First hole band in a continuum model of WSe₂/MoS₂ at 0°

Take a moiré period of 8.3 nm and a mass of 0.43 mₑ, rounded so that a wave p = (h, j), in reciprocal vectors 60° apart, costs 68|p|² = 68(h² + hj + j²) meV. Summing over g = (1, 0), (−1, 1), (0, −1), and with illustrative couplings, one valley's holes see −16 Σ cos(g·r + 30°). K is (1/3, 1/3). With bands E₁(k) ≤ E₂(k) ≤ …, bound the first one's width W and the gap Δ = min E₂ − max E₁.

Bounds not marked as approximate are rounded outwards (lower ones down, upper ones up), scaled squared distances up and margins down. Percentages and bounds on W and Δ come from the printed numbers.

The potential is at least −41.6, so H ≥ 68|p|² − 41.6. Using that on the waves beyond a cutoff, in the Schur complement, gives a lower matrix to set against Ritz's. At Γ and ±K, combine each wave with its turns by 120°, which takes (1, 0) to (−1, 1), and by 240°, weighted by 1, ωᵐ and ω²ᵐ, with ω = exp(2πi/3). H conserves this rotation index m, and the waves with |p|² ≤ 1/3 give these small matrices:

k | m | diagonal entry | lowest level ≤ | with more waves
Γ | 0 | 0 | 0 | [−5.6, −5.5]
Γ | 1 | – | – | [58.7, 58.8]
Γ | 2 | – | – | [58.7, 58.8]
K | 0 | 68/3 − 16 cos 30° ≈ 8.81 | 8.9 | [5.5, 5.6]
K | 1 | 68/3 − 16 cos 150° ≈ 36.52 | 36.6 | [32.3, 32.4]
K | 2 | 68/3 − 16 cos 270° = 68/3 | 22.7 | [21.7, 21.8]

Time reversal gives −K the levels of K, with m = 1 and 2 exchanged. In the whole zone |k| ≤ 1/√3, and one lower matrix serves for all levels below 56 if the omitted waves lie higher:

waves | omitted waves at least | upper − lower for E₁ and E₂ at the corners
13 | 68(√4 − 1/√3)² − 41.6 ≈ 96 | up to about 1.9
19 | 68(√7 − 1/√3)² − 41.6 ≈ 249 | up to about 0.014
37 | 68(√12 − 1/√3)² − 41.6 ≈ 525 | up to about 1.3×10⁻⁵

The symmetry k → −k, the rotations and a mirror with complex conjugation leave 1/12 of the zone, a triangle with corners Γ = (0, 0), M = (1/2, 0) and K = (1/3, 1/3). Cut it into cells, and let μ ≤ E₁ be the lower matrix's least eigenvalue. For any point c, μ − 68|k − c|² is concave in k, so its least value at the corners bounds the whole cell. With rounded entries, four triangles give E₁ ≥ −5.7:

corners | μ there | c | 68 × squared distance to c | least difference
Γ, (1/4, 0), (1/12, 1/12) | −5.6, −2.2, −4.5 | (0.03, 0) | 0.1, 3.3, 1.0 | −5.7
(1/12, 1/12), (1/4, 0), (1/6, 1/6) | −4.5, −2.2, −1.1 | (1/12, 1/12) | 0, 1.5, 1.5 | −4.5
(1/6, 1/6), M, K | −1.1, 3.7, 5.5 | (0.19, 0.15) | 0.1, 5.0, 5.5 | −1.3
(1/4, 0), M, (1/6, 1/6) | −2.2, 3.7, −1.1 | (0.24, 0.02) | 0.1, 4.3, 1.1 | −2.3

From above, freeze each cell's lowest state at its centre. Its energy is convex in k, so the corners prove E₁ ≤ 8.6:

corners | frozen state's energy there
Γ, M, (1/6, 1/6) | −4.3, 8.6, −0.9
(1/6, 1/6), (1/3, 1/12), (1/4, 1/4) | −0.7, 2.0, 3.8
(1/4, 1/4), (1/3, 1/12), K | 3.6, 2.8, 8.0
(1/3, 1/12), M, K | 3.1, 4.6, 8.1

E₂ is bounded from below like E₁, after adding to the lower matrix a large multiple of the projector on the centre's lowest state, which has rank one. Conversely, E₁ ≤ −5.59523 at Γ, E₁ ≥ 5.51631 at K and E₂ ≤ 20.44768 at M, so Δ ≤ 14.93137 and W ≥ 11.11154. The slack is the distance to that, as a share of it. Now bisect the worst cell repeatedly, each half keeping its parent's bound if that is better. Here the corner values and distances aren't rounded.

triangles, at most | min E₁ ≥ | max E₁ ≤ | min E₂ ≥ | W ≤ | slack | time
4 | −5.7 | 8.6 | 18.0 | 14.3 | 29% | 0.2 s
16 | −5.60 | 5.69 | 20.34 | 11.29 | 1.6% | 1.0 s
64 | −5.59525 | 5.51633 | 20.44767 | 11.11158 | 0.00036% | 3.1 s

So 11.11154 ≤ W ≤ 11.11158 and 14.93134 ≤ Δ ≤ 14.93137 meV. The band is isolated, with Δ/W ≥ 1.3, and has m = 0, 0 and 0 at Γ, K and −K.

As the amplitude varies from its 16 meV, these are the lowest state's m and the least margin by which it lies below the next:

amplitude | Γ | K | −K
2 | 0, by 66 | 0, by 1.7 | 0, by 1.7
6 | 0, by 63 | 0, by 5.5 | 0, by 5.5
20 | 0, by 60 | 0, by 20 | 0, by 20
60 | 0, by 84 | 0, by 68 | 0, by 68